Bounds on the magnetization of the periodic Anderson model on the zigzag ladder at n = 2

Spin-½ electrons move on an infinite one-dimensional lattice. Each site i also has a second orbital, labelled i′. The bonds are of two types:
  α (first neighbours): j–(j+1), with t = 1
  β (second neighbours): j–(j+2), with t = 0.8
Each site has four bonds.

  H = −Σ_bonds t T_ij + Σ_sites [U₂ d_i′ + ε′ n_i′ − v T_ii′],

with T_ij = Σ_σ (c†_iσ c_jσ + h.c.), n_i = n_i↑ + n_i↓ and d_i = n_i↑ n_i↓. Here U₂ = 4, ε′ = −2 and v = 1. There are n = 2 electrons per site. Let m be twice the total Sᶻ per site, and e(m) the lowest energy per site at that m. How large can m be in a ground state, with and without a field term −b m?

Bounds are rounded outwards (lower ones down, upper ones up), and the lines' intercepts down. Percentages come from the printed numbers, and the percentage of saturation is rounded up.

Lower bounds come from Anderson's argument. In a symmetry-averaged state equivalent terms have equal means, so one cell of H − μ Σ (n_i + n_i′) − 2bSᶻ has the same mean as any cluster operator h with the same total coefficient for each type of term. That mean is at least the lowest level of h over all particle numbers, or the sum of these if several clusters share h. The coefficients are optimized on the sites 0 1 (I) and 0 2 (II), and then on 0 1 2, there with T_ij and S_i·S_j allowed on further pairs (S_i the spin at i), in 0.9 s a point. Upper bounds are from matrix-product states of bond dimension up to 56. The gap between the two is given relative to the energy 0.711 that the lowest trial state gains over uncorrelated sites, filled at random so as to minimize just the on-site terms. These have energy −3.236.

At m = 1/2, with sites numbered from 1 as listed, the coefficients on two sites, at μ = 0 and b = 0.031, round to
  h on I = −0.555(T_11′ + T_22′)/2 − T_12 + 2.218(d_1′ + d_2′)/2 − 1.054(n_1′ + n_2′)/2 + 0.054(n_1 + n_2)/2 − 0.035(Sᶻ_1 + Sᶻ_2)/2 − 0.034(Sᶻ_1′ + Sᶻ_2′)/2.
  h on II = −0.445(T_11′ + T_22′)/2 − 0.8 T_12 + 1.782(d_1′ + d_2′)/2 − 0.946(n_1′ + n_2′)/2 − 0.054(n_1 + n_2)/2 − 0.027(Sᶻ_1 + Sᶻ_2)/2 − 0.028(Sᶻ_1′ + Sᶻ_2′)/2.
With 0, 1, 2, … electrons the lowest levels are about 0.00, −1.11, −2.20, −2.75, −3.114, −2.69, −2.09, −0.95, 0.22 on I; 0.00, −0.94, −1.86, −2.35, −2.692, −2.40, −1.97, −1.10, −0.22 on II. The proved minima give e ≥ −3.1140 − 2.6917 + 0.031 × 0.5 ≥ −5.791.

At m = 3/2, the coefficients on two sites, at μ = 0 and b = 3.77, round to
  h on I = −0.5(T_11′ + T_22′)/2 − T_12 + 1.99(d_1′ + d_2′)/2 − (n_1′ + n_2′)/2 − 4.17(Sᶻ_1 + Sᶻ_2)/2 − 3.76(Sᶻ_1′ + Sᶻ_2′)/2.
  h on II = −0.5(T_11′ + T_22′)/2 − 0.8 T_12 + 2.01(d_1′ + d_2′)/2 − (n_1′ + n_2′)/2 − 3.37(Sᶻ_1 + Sᶻ_2)/2 − 3.78(Sᶻ_1′ + Sᶻ_2′)/2.
The levels are about 0.00, −2.13, −3.62, −4.966, −4.968, −4.966, −3.62, −2.14, −0.01 on I; 0.00, −1.81, −3.30, −4.576, −4.577, −4.576, −3.30, −1.80, 0.01 on II. The proved minima give e ≥ −4.9676 − 4.5770 + 3.77 × 1.5 ≥ −3.890. A separate certificate, not shown, has less rounded coefficients, and its own minima over all particle numbers give −3.888.

The table's other lower bounds, including all those on 3 sites, come from separate certificates that are not shown. Unless stated otherwise, what follows uses the better lower bound in each row. Full polarization is m = 2. Each certificate holds at every m, as a line of slope b below e(m).
m | lower bound, 2 sites | lower bound, 3 sites | upper bound | gap | the better bound's line
0 | −5.806 | −4.525 | −3.947 | 81% | −4.525
1/2 | −5.791 | −4.473 | −3.870 | 85% | −4.539 + 0.132m
2/3 | −5.785 | −4.448 | −3.846 | 85% | −4.714 + 0.398m
1 | −5.775 | −4.249 | −3.711 | 76% | −4.977 + 0.728m
4/3 | −4.517 | −3.977 | −3.487 | 69% | −6.716 + 2.054m
3/2 | −3.888 | −3.483 | −3.257 | 32% | −7.931 + 2.965m
The fully polarized state is a single product state, with e(2) = −2 exactly.

Without a field, no line may lie above a trial energy at the ground state's m. Here the state with m = 0 reaches −3.947, so m ≤ (−3.947 + 7.931)/2.965 ≤ 1.35. That is 68% of saturation at most. By convexity and spin reversal e(0) is the minimum, so full polarization costs at least −2.000 + 3.947 = 1.947 and at most −2.000 + 4.525 = 2.525 per site. To beat the state with m = 3/2, saturation needs b ≥ (−2.000 + 3.257)/0.5 ≥ 2.514.

In a field, m minimizes e − bm. A line a + sm and a trial value Φ of e − bm then require a + (s − b)m ≤ Φ.
  At b = 0.6 the state with m = 1 reaches −4.311, so m ≤ (−4.311 + 7.931)/(2.965 − 0.6) ≤ 1.54.
  At b = 1.2 the state with m = 4/3 reaches −5.087, so m ≥ (−5.087 + 4.539)/(0.132 − 1.2) ≥ 0.51 and m ≤ (−5.087 + 7.931)/(2.965 − 1.2) ≤ 1.62.
  At b = 1.8 the state with m = 3/2 reaches −5.957, so m ≥ (−5.957 + 4.977)/(0.728 − 1.8) ≥ 0.91 and m ≤ (−5.957 + 7.931)/(2.965 − 1.8) ≤ 1.70.
  At b = 2.4 the state with m = 3/2 reaches −6.857, so m ≥ (−6.857 + 4.977)/(0.728 − 2.4) ≥ 1.12 and m ≤ (−6.857 + 7.931)/(2.965 − 2.4) ≤ 1.91.

Convexity also brackets the field that holds a given m between chords (lower limits under 0.01 are left out):
  m = 1/2: b ≤ (−3.487 + 4.473)/(5/6) ≤ 1.19
  m = 2/3: b ≤ (−3.257 + 4.448)/(5/6) ≤ 1.43
  m = 1: b ≤ (−3.257 + 4.249)/0.5 ≤ 1.99
  m = 4/3: b ≤ (−2.000 + 3.977)/(2/3) ≤ 2.97
  m = 3/2: b ≥ (−3.483 + 3.711)/0.5 ≥ 0.45 and b ≤ (−2.000 + 3.483)/0.5 ≤ 2.97